Stability against breakup of charges (−1, −2, +2, +2, −1) of masses (5, 3, 1.5, 1.5, 1)

Five point charges move in continuous three-dimensional space, with H = Σ pᵢ²/2mᵢ + Σᵢ<ⱼ qᵢqⱼ/rᵢⱼ and ħ = 1. Particles 1 to 5 have charges −1, −2, +2, +2, −1 and masses 5, 3, 1.5, 1.5, 1. E is the bottom of the spectrum, at zero total momentum, with identical particles symmetric in space. Labels such as 13 name groups of particles. Is there a bound state, and by how much?

All bounds are rounded outwards (lower ones down, upper ones up), with T rounded up. Percentages come from the printed numbers and, except the first trial function's, are rounded down.

By the HVZ theorem the continuum starts at the lowest breakup into two fragments. A trial energy proves binding only against lower bounds on those. A fragment with no attraction counts as 0, and a pair with attraction −g/r and ν = 1/mᵢ + 1/mⱼ has −g²/(2ν). Triples are bounded below by a verified local energy (Barta) or by their pairs, and quadruples by a splitting into triples. Upper bounds come from Gaussians or from their own breakups. Rounded outwards:
13, 14: g = 2, ν = 13/15, energy [−2.3077, −2.3076]
23, 24: g = 4, ν = 1, energy −8
35, 45: g = 2, ν = 5/3, energy −1.2
123, 124: [−8.0134, −8.0000], not shown to be below its pair 23
134: [−2.3117, −2.3076], not shown to be below its pair 13
135, 145: [−2.7552, −2.7488], at least 19% below its pair 13
234: [−8.4085, −8.3608], at least 4.5% below its pair 23
235, 245: [−8.0122, −8.0000], not shown to be below its pair 23
345: [−1.2023, −1.2000], not shown to be below its pair 35
1234: [−12.3135, −10.9430]
1235, 1245: [−8.0176, −8.0000]
1345: [−3.7906, −3.5076]
2345: [−10.4306, −9.6564]

The breakups, up to symmetry, are:
fragments | their charges | energy
1234 + 5 | +1, −1 | [−12.3135, −10.9430]
135 + 24 | 0, 0 | [−10.7552, −10.7488]
235 + 14 | −1, +1 | [−10.3199, −10.3076]
2345 + 1 | +1, −1 | [−10.4306, −9.6564]
123 + 45 | −1, +1 | [−9.2134, −9.2000]
234 + 15 | +2, −2 | [−8.4085, −8.3608]
1235 + 4 | −2, +2 | [−8.0176, −8.0000]
1345 + 2 | +2, −2 | [−3.7906, −3.5076]
134 + 25 | +3, −3 | [−2.3117, −2.3076]
345 + 12 | +3, −3 | [−1.2023, −1.2000]
125 + 34 | −4, +4 | 0
The lowest is 1234 + 5. If the lowest breakup has oppositely charged fragments, their 1/r tail binds them. So it's enough to get below the breakups whose fragments aren't oppositely charged, which lie at or above −10.7552 (135 + 24). The fragments 1234 + 5 already do, so the system is bound whatever a trial function gives.

A first trial function is exp(−Σ aᵢⱼrᵢⱼ²), with a₁₃ = a₁₄ = 0.63, a₂₃ = a₂₄ = 2.0, a₃₅ = a₄₅ = 0.072 and the rest zero. Its kinetic energy is (3/2)Σaν ≈ (3/2)(2 × 0.63 × 13/15 + 2 × 2.0 × 1 + 2 × 0.072 × 5/3) ≈ 8.00. Each ⟨1/r⟩ is √(8/(πΩ)), where Ω is the pair's resistance in a network of conductances aᵢⱼ: Ω₁₂ = 1.044, Ω₁₃ = Ω₁₄ = 0.9787, Ω₁₅ = 7.738, Ω₂₃ = Ω₂₄ = 0.4350, Ω₂₅ = 7.194, Ω₃₄ = 0.7402, Ω₃₅ = Ω₄₅ = 7.129. The potential energy is 2 × 1.562 − 4 × 1.613 + 0.5737 − 8 × 2.419 + 2 × 0.5950 + 4 × 1.855 − 4 × 0.5977 ≈ −15.89. The total, about −7.89, is 36% short of −12.3135.

Sums of such Gaussians, symmetrized and with every aᵢⱼ locally optimized as a random search adds terms, under a growing cap on their widths, give in ball arithmetic the upper bounds U. Margins are relative, and rounded down.
Gaussians | U | margin below −12.3135 | below −10.9430 (no proof) | seconds
1 | −9.44 | −23.4% | −13.8% | 0.02
4 | −10.83 | −12.1% | −1.04% | 0.08
12 | −11.23 | −8.80% | 2.62% | 0.4
35 | −11.3616 | −7.74% | 3.82% | 1.2
100 | −11.3934 | −7.48% | 4.11% | 3.8
300 | −11.3995 | −7.43% | 4.17% | 23

The system is bound, as argued above. But U doesn't get below −12.3135, so no least binding energy is proved. A separate splitting of H into triples gives E ≥ −13.824, so the binding energy is at most 2.89.

In the last trial state (⟨1/r⟩ is rounded so as to raise the energy, and ⟨r⟩ is uncertified):
pairs | qᵢqⱼ | ⟨1/r⟩ | ⟨r⟩ | ⟨r⟩ of the pair alone
12 | +2 | 1.6350 | 0.785 | –
13, 14 | −2 | 1.9588 | 0.741 | 0.650
15 | +1 | 0.76585 | 1.79 | –
23, 24 | −4 | 2.9111 | 0.577 | 0.375
25 | +2 | 0.78189 | 1.77 | –
34 | +4 | 1.5115 | 0.857 | –
35, 45 | −2 | 0.82992 | 1.76 | 1.25
Its potential energy is thus V ≤ −22.798, and its kinetic energy is found to be T ≤ 3.1843/m₁ + 8.9220/m₂ + 5.5346/m₃ + 5.5346/m₄ + 0.40933/m₅. For other masses the same state, best dilated, gives E ≤ −V²/(4T). That proves binding if it's below each breakup whose fragments don't have opposite charges, since a 1/r tail binds any that do. For a fragment of three or more, lighter particles keep the lower bound, and ones f times as heavy at worst multiply it by f. For example:
change | T | E ≤ | those breakups ≥ | verdict
m₁ × 0.8 | 11.559 | −11.241 | −10.756 (135 + 24) | bound
m₁ × 1.25 | 11.273 | −11.526 | −11.444 (135 + 24) | bound
m₂ × 0.8 | 12.144 | −10.699 | −10.140 (135 + 24) | bound
m₂ × 1.25 | 10.805 | −12.025 | −11.327 (135 + 24) | bound
m₃ × 0.8 | 12.323 | −10.544 | −10.756 (135 + 24) | undecided
m₃ × 1.25 | 10.662 | −12.186 | −11.986 (145 + 23) | bound
m₅ × 0.8 | 11.502 | −11.296 | −10.756 (135 + 24) | bound
m₅ × 1.25 | 11.318 | −11.480 | −11.444 (135 + 24) | bound
m₃ and m₄ × 0.8 | 13.245 | −9.810 | −9.613 (135 + 24) | bound
m₃ and m₄ × 1.25 | 9.9238 | −13.093 | −12.675 (135 + 24) | bound